Local energies for two electrons on a wheel with seven spokes

The bonds ⟨ij⟩ are 1–2, 1–7, 1–8, 2–3, 2–8, 3–4, 3–8, 4–5, 4–8, 5–6, 5–8, 6–7, 6–8, 7–8. An up and a down electron hop with amplitude −t, and have energy U on the same site and V on bonded sites. Enclose the lowest eigenvalue E₀ for
  (a) t = 1; U = 4; V = −1
  (b) t = 1; U = −2; V = 0
  (c) t = 2; U = −4; V = −1

Bounds are rounded outwards (lower ones down, upper ones up). Percentages come from the rounded numbers as printed.

(a) Let ψ depend on the particles' sites, in the order named. No off-diagonal element is positive, so by Perron–Frobenius some ground state is nonnegative and has every symmetry. Up to the site permutations (1 2 3 4 5 6 7) and (1 2)(3 7)(4 6), and exchanging the electrons, the amplitudes (with their weights) are ψ₁ on [1,1] (7), ψ₂ on [1,2] (14), ψ₃ on [1,3] (14), ψ₄ on [1,4] (14), ψ₅ on [1,8] (14), ψ₆ on [8,8] (1). The weight w counts the configurations that share an amplitude. H is symmetric for the squared norm Σ wψ², and ⟨H⟩ = Σ wψ(Hψ)/Σ wψ². On the amplitudes, H acts as
  (Hψ)₁ = 4ψ₁ − 4ψ₂ − 2ψ₅
  (Hψ)₂ = −2ψ₁ − ψ₂ − 2ψ₃ − 2ψ₅
  (Hψ)₃ = −2ψ₂ − 2ψ₄ − 2ψ₅
  (Hψ)₄ = −2ψ₃ − 2ψ₄ − 2ψ₅
  (Hψ)₅ = −ψ₁ − 2ψ₂ − 2ψ₃ − 2ψ₄ − 3ψ₅ − ψ₆
  (Hψ)₆ = −14ψ₅ + 4ψ₆
The row sums are −2, −7, −6, −6, −11, −10, so E₀ ≥ −11 (Gershgorin).

For any positive ψ, the lowest level is a weighted average of the entry-by-entry ratios Hψ/ψ, as the overlap of ψ with that nonnegative ground state shows. So the least ratio is a lower bound (Barta), while ⟨H⟩ is an upper bound. ψ = (2, 3, 3, 3, 5, 6) gives Hψ = (−14, −23, −22, −22, −41, −46), with ratios of about −7, −7.67, −7.33, −7.33, −8.2, −7.67. The least gives E₀ ≥ −41/5 = −8.2, and ⟨H⟩ = (−196 − 966 − 924 − 924 − 2870 − 276)/(28 + 126 + 126 + 126 + 350 + 36) = −171/22 ≤ −7.7727.

ψ = (6, 9, 9, 9, 16, 19) gives Hψ = (−44, −71, −68, −68, −127, −148), with ratios of about −7.33, −7.89, −7.56, −7.56, −7.94, −7.79. The least gives E₀ ≥ −127/16 = −7.9375, and ⟨H⟩ = (−1848 − 8946 − 8568 − 8568 − 28448 − 2812)/(252 + 1134 + 1134 + 1134 + 3584 + 361) ≤ −7.7891.

ψ = (27, 42, 41, 40, 75, 89) gives Hψ = (−210, −328, −314, −312, −587, −694), with ratios of about −7.78, −7.81, −7.66, −7.8, −7.83, −7.80. The least gives E₀ ≥ −587/75 ≥ −7.8267, and ⟨H⟩ = (−39690 − 192864 − 180236 − 174720 − 616350 − 61766)/(5103 + 24696 + 23534 + 22400 + 78750 + 7921) ≤ −7.7930.

Hence −7.8267 ≤ E₀ ≤ −7.7930, a gap of 0.50% of the trial energy's depth below the best unsymmetrized configuration (at −1). Numerically (uncertified) E₀ ≈ −7.7934, so the lower bound has 99% of the slack.

(b) Now
  (Hψ)₁ = −2ψ₁ − 4ψ₂ − 2ψ₅
  (Hψ)₂ = −2ψ₁ − 2ψ₃ − 2ψ₅
  (Hψ)₃ = −2ψ₂ − 2ψ₄ − 2ψ₅
  (Hψ)₄ = −2ψ₃ − 2ψ₄ − 2ψ₅
  (Hψ)₅ = −ψ₁ − 2ψ₂ − 2ψ₃ − 2ψ₄ − 2ψ₅ − ψ₆
  (Hψ)₆ = −14ψ₅ − 2ψ₆
The row sums are −8, −6, −6, −6, −10, −16, so E₀ ≥ −16.

ψ = (2, 2, 2, 2, 3, 6) gives Hψ = (−18, −14, −14, −14, −26, −54), with ratios of about −9, −7, −7, −7, −8.67, −9. The least gives E₀ ≥ −9, and ⟨H⟩ = (−252 − 392 − 392 − 392 − 1092 − 324)/(28 + 56 + 56 + 56 + 126 + 36) = −1422/179 ≤ −7.9441.

ψ = (6, 5, 5, 5, 9, 20) gives Hψ = (−50, −40, −38, −38, −74, −166), with ratios of about −8.33, −8, −7.6, −7.6, −8.22, −8.3. The least gives E₀ ≥ −25/3 ≥ −8.3334, and ⟨H⟩ = (−2100 − 2800 − 2660 − 2660 − 9324 − 3320)/(252 + 350 + 350 + 350 + 1134 + 400) = −5716/709 ≤ −8.0620.

ψ = (24, 19, 18, 18, 35, 80) gives Hψ = (−194, −154, −144, −142, −284, −650), with ratios of about −8.08, −8.11, −8, −7.89, −8.11, −8.125. The least gives E₀ ≥ −65/8 = −8.125, and ⟨H⟩ = (−32592 − 40964 − 36288 − 35784 − 139160 − 52000)/(4032 + 5054 + 4536 + 4536 + 17150 + 6400) ≤ −8.0749.

Hence −8.125 ≤ E₀ ≤ −8.0749, a gap of 0.82% of the trial energy's depth below the best unsymmetrized configuration (at −2). Numerically E₀ ≈ −8.0759, so the lower bound has 98% of the slack.

(c) Now
  (Hψ)₁ = −4ψ₁ − 8ψ₂ − 4ψ₅
  (Hψ)₂ = −4ψ₁ − ψ₂ − 4ψ₃ − 4ψ₅
  (Hψ)₃ = −4ψ₂ − 4ψ₄ − 4ψ₅
  (Hψ)₄ = −4ψ₃ − 4ψ₄ − 4ψ₅
  (Hψ)₅ = −2ψ₁ − 4ψ₂ − 4ψ₃ − 4ψ₄ − 5ψ₅ − 2ψ₆
  (Hψ)₆ = −28ψ₅ − 4ψ₆
The row sums are −16, −13, −12, −12, −21, −32, so E₀ ≥ −32.

ψ = (2, 2, 2, 2, 3, 6) gives Hψ = (−36, −30, −28, −28, −55, −108), with ratios of about −18, −15, −14, −14, −18.33, −18. The least gives E₀ ≥ −55/3 ≥ −18.3334, and ⟨H⟩ = (−504 − 840 − 784 − 784 − 2310 − 648)/(28 + 56 + 56 + 56 + 126 + 36) = −2935/179 ≤ −16.3966.

ψ = (6, 5, 4, 4, 8, 17) gives Hψ = (−96, −77, −68, −64, −138, −292), with ratios of about −16, −15.4, −17, −16, −17.25, −17.18. The least gives E₀ ≥ −69/4 = −17.25, and ⟨H⟩ = (−4032 − 5390 − 3808 − 3584 − 15456 − 4964)/(252 + 350 + 224 + 224 + 896 + 289) ≤ −16.6595.

ψ = (23, 19, 17, 17, 35, 77) gives Hψ = (−384, −319, −284, −276, −587, −1288), with ratios of about −16.70, −16.79, −16.71, −16.24, −16.77, −16.73. The least gives E₀ ≥ −319/19 ≥ −16.7895, and ⟨H⟩ = (−61824 − 84854 − 67592 − 65688 − 287630 − 99176)/(3703 + 5054 + 4046 + 4046 + 17150 + 5929) ≤ −16.6991.

Hence −16.7895 ≤ E₀ ≤ −16.6991, a gap of 0.71% of the trial energy's depth below the best unsymmetrized configuration (at −4). Numerically E₀ ≈ −16.7011, so the lower bound has 98% of the slack.